Handy–Bessis bounds for the well x⁸ + 8x⁶

A particle on the whole line has H = ½p² + V, with V = x⁸ + 8x⁶ and ħ = m = 1. Bound the lowest level, E₀.

Bounds, including derived ones, are rounded outwards (lower ones down, upper ones up). Widths come from the printed numbers.

The lowest state has no node, so μₜ = ∫xᵗψ dx are the moments of a positive measure. For a test function h, (H − E)h = R with
  R = −0.5h″ + (x⁸ + 8x⁶ − E)h.
At E = E₀, ∫Rψ dx = 0. Taking h = xᵗ for even t gives
  μₜ₊₈ + 8μₜ₊₆ − Eμₜ − 0.5t(t − 1)μₜ₋₂ = 0
With μ₀ = 1, in terms of E, μ₂, μ₄ and μ₆,
  μ₈ = E − 8μ₆
  μ₁₀ = 1 − 8E + Eμ₂ + 64μ₆
  μ₁₂ = −8 + 64E + 6μ₂ − 8Eμ₂ + Eμ₄ − 512μ₆
  μ₁₄ = 64 − 512E − 48μ₂ + 64Eμ₂ + 15μ₄ − 8Eμ₄ + 4096μ₆ + Eμ₆
  μ₁₆ = −512 + 4096E + E² + 384μ₂ − 512Eμ₂ − 120μ₄ + 64Eμ₄ − 32740μ₆ − 16Eμ₆

Their Hankel matrix must be positive. For instance,
  μ₄μ₈ − μ₆² = Eμ₄ − 8μ₄μ₆ − μ₆² ≥ 0
  μ₆μ₁₀ − μ₈² = −E² + μ₆ + 8Eμ₆ + Eμ₂μ₆ ≥ 0
Where that fails, some h has R > 0, which the integral above forbids at E₀. At E = 0.9,
  h = x⁴ − 3.4x² + 3.1
  h″ = 12x² − 6.8
  R = x¹² + 4.6x¹⁰ − 24.1x⁸ + 24.8x⁶ − 0.9x⁴ − 2.94x² + 0.61
R is positive, with minimum 0.12 at x ≈ ±0.508. As h > 0 too, the local energy E + R/h exceeds E, and E₀ > 0.9 (Barta).
At E = 1.5,
  h = x⁶ − 7x⁴ + 17x² − 11.6
  h″ = 30x⁴ − 84x² + 34
  R = x¹⁴ + x¹² − 39x¹⁰ + 124.4x⁸ − 94.3x⁶ − 4.5x⁴ + 16.5x² + 0.4
R is positive, with minimum 0.40 at x = 0. Here h changes sign at x ≈ ±1.05. Kept only where h < 0, so that hR < 0, the test function is a trial state of energy below E, so E₀ < 1.5.
The table has the best bounds found as more moments are used, each with an exactly checked h. Diagonalization guides the search for E. The interval's width is relative to the first excitation energy, E₁ − E₀ ≈ 3.27.

moments up to | largest parity block | E₀ | width | seconds
x⁸ | 3 | ≥ −0.1 | — | 0.02
x¹⁰ | 3 | ≥ −0.1 | — | 0.02
x¹² | 4 | ≥ 0.97 | — | 0.02
x¹⁴ | 4 | [1.04, 1.41] | 0.11 | 0.03
x¹⁶ | 5 | [1.04, 1.205] | 0.050 | 0.03
x²⁰ | 6 | [1.158, 1.205] | 0.014 | 0.03
x²⁴ | 7 | [1.1675, 1.1716] | 0.0013 | 0.04
x²⁸ | 8 | [1.16950, 1.17003] | 1.6×10⁻⁴ | 0.06
x³² | 9 | [1.169864, 1.16998] | 3.5×10⁻⁵ | 0.07
x⁴⁰ | 11 | [1.1698776, 1.1698790] | 4.3×10⁻⁷ | 0.1

Any positive factor may multiply both the measure and the test function, which changes the recursion. With moments up to x¹⁴, and factors scaled to the diagonalized state's size:

factor | E₀ | width
exp(−0.7x²) | [1.11, 1.51] | 0.12
exp(−2x²) | [0.96, 1.23] | 0.083
exp(−4x²) | [1.125, 1.49] | 0.11
exp(−x⁴) | [0.91, 1.28] | 0.11
exp(−2x⁴) | ≤ 1.45 | —
exp(−6x⁴) | ≤ 1.9 | —

With the factor exp(−2x²),
  R = −0.5h″ + 4xh′ + (x⁸ + 8x⁶ − 8x² + 2 − E)h
  μₜ₊₈ + 8μₜ₊₆ − 8μₜ₊₂ + [2(2t + 1) − E]μₜ − 0.5t(t − 1)μₜ₋₂ = 0
At E = 1.13,
  h = x⁸ − 3x⁶ + 3x² + 3.5
  h′ = 8x⁷ − 18x⁵ + 6x
  h″ = 56x⁶ − 90x⁴ + 6
  R = x¹⁶ + 5x¹⁴ − 24x¹² − 5x¹⁰ + 84.37x⁸ − 74.61x⁶ + 21x⁴ − 1.39x² + 0.045
R is positive, with minimum 0.018 at x ≈ ±0.205. Also h > 0, so E₀ > 1.13.
At E = 1.25,
  h = x⁶ + 0.5x⁴ − 1.4x² − 1.8
  h′ = 6x⁵ + 2x³ − 2.8x
  h″ = 30x⁴ + 6x² − 2.8
  R = x¹⁴ + 8.5x¹² + 2.6x¹⁰ − 21x⁸ + 6.35x⁶ + 4.575x⁴ − 0.85x² + 0.05
R is positive, with minimum 0.014 at x ≈ ±0.289. Here h changes sign at x ≈ ±1.19, so E₀ < 1.25.

moments up to | E₀ with this factor | width | seconds
x⁸ | ≥ −1.0 | — | 0.02
x¹⁰ | [0.94, 2.5] | 0.48 | 0.02
x¹² | [0.94, 1.39] | 0.14 | 0.02
x¹⁴ | [0.96, 1.23] | 0.083 | 0.02
x¹⁶ | [1.143, 1.23] | 0.027 | 0.03
x²⁰ | [1.161, 1.1723] | 0.0035 | 0.04
x²⁴ | [1.16968, 1.1713] | 5.0×10⁻⁴ | 0.04
x²⁸ | [1.16969, 1.169901] | 6.5×10⁻⁵ | 0.06
x³² | [1.1698741, 1.169899] | 7.6×10⁻⁶ | 0.07
x⁴⁰ | [1.16987811, 1.16987841] | 9.2×10⁻⁸ | 0.1

E₀ is concave in the coefficient of x⁶ in V, with slope ⟨x⁶⟩. The same method gives E₀ ≥ 1.1355859 at 7 and E₀ ≥ 1.2014769 at 9. The chords to E₀ ≤ 1.16987841 at 8 put ⟨x⁶⟩ in [0.0315, 0.0343], and diagonalization gives 0.0329.

Perturbation theory about the oscillator 8x², whose lowest state is exp(−2x²), multiplies that state by 1 + h₁ + h₂ + …, with
  h₁ = (9093x² − 4260x⁴ − 4544x⁶ − 384x⁸)/12288
  h₂ = (1554168420x² + 3036855465x⁴ − 1112888280x⁶ − 10263120x⁸ + 2072603904x¹⁰ + 970511360x¹² + 128040960x¹⁴ + 5160960x¹⁶)/10569646080
Its partial sums, of the terms as rounded, compare with the best bounds on E₀ as follows.

order | energy term | sum | (sum − nearer bound)/(E₁ − E₀)
0 and 1 | 5161/4096 ≈ 1.2600 | 1.2600 | 0.028
2 | ≈ −0.1470 | 1.1130 | −0.017
3 | ≈ 0.4581 | 1.5711 | 0.12
4 | ≈ −4.7555 | −3.1844 | −1.3
5 | ≈ 80.5097 | 77.3253 | 23

Let E* be the lowest level for odd states. With test functions x exp(−2x²) h,
  R = −0.5h″ + (4x − x⁻¹)h′ + (x⁸ + 8x⁶ − 8x² + 6 − E)h
  μₜ₊₈ + 8μₜ₊₆ − 8μₜ₊₂ + [2(2t + 3) − E]μₜ − 0.5t(t + 1)μₜ₋₂ = 0
  μ₈ = −6 + E + 8μ₂ − 8μ₆
  μ₁₀ = 51 − 8E − 78μ₂ + Eμ₂ + 8μ₄ + 64μ₆
  μ₁₂ = −408 + 64E + 634μ₂ − 8Eμ₂ − 86μ₄ + Eμ₄ − 504μ₆
At E = 4.4,
  h = x⁸ − 2.2x⁶ − 0.5x⁴ + 1.45x² + 2.85
  h′ = 8x⁷ − 13.2x⁵ − 2x³ + 2.9x
  h″ = 56x⁶ − 66x⁴ − 6x² + 2.9
  R = x¹⁶ + 5.8x¹⁴ − 18.1x¹² − 10.55x¹⁰ + 65.65x⁸ − 65.52x⁶ + 25.8x⁴ − 3.88x² + 0.21
R is positive, with minimum 0.016 at x ≈ ±0.354. Also h > 0, so E* > 4.4.
At E = 4.52,
  h = x¹⁰ − 7x⁸ + 12.6x⁶ + 3x⁴ − 7.4x² − 14.8
  h′ = 10x⁹ − 56x⁷ + 75.6x⁵ + 12x³ − 14.8x
  h″ = 90x⁸ − 392x⁶ + 378x⁴ + 36x² − 14.8
  R = x¹⁸ + x¹⁶ − 43.4x¹⁴ + 95.8x¹² + 114.08x¹⁰ − 464.16x⁸ + 430.648x⁶ − 152.96x⁴ + 18.248x² + 0.296
R is positive, with minimum 0.18 at x ≈ ±0.576. Here h changes sign at x ≈ ±1.33, so E* < 4.52.
Moments up to x⁴⁰ put E* in [4.4443194, 4.44432029], and E* − E₀ in [3.27444099, 3.27444218].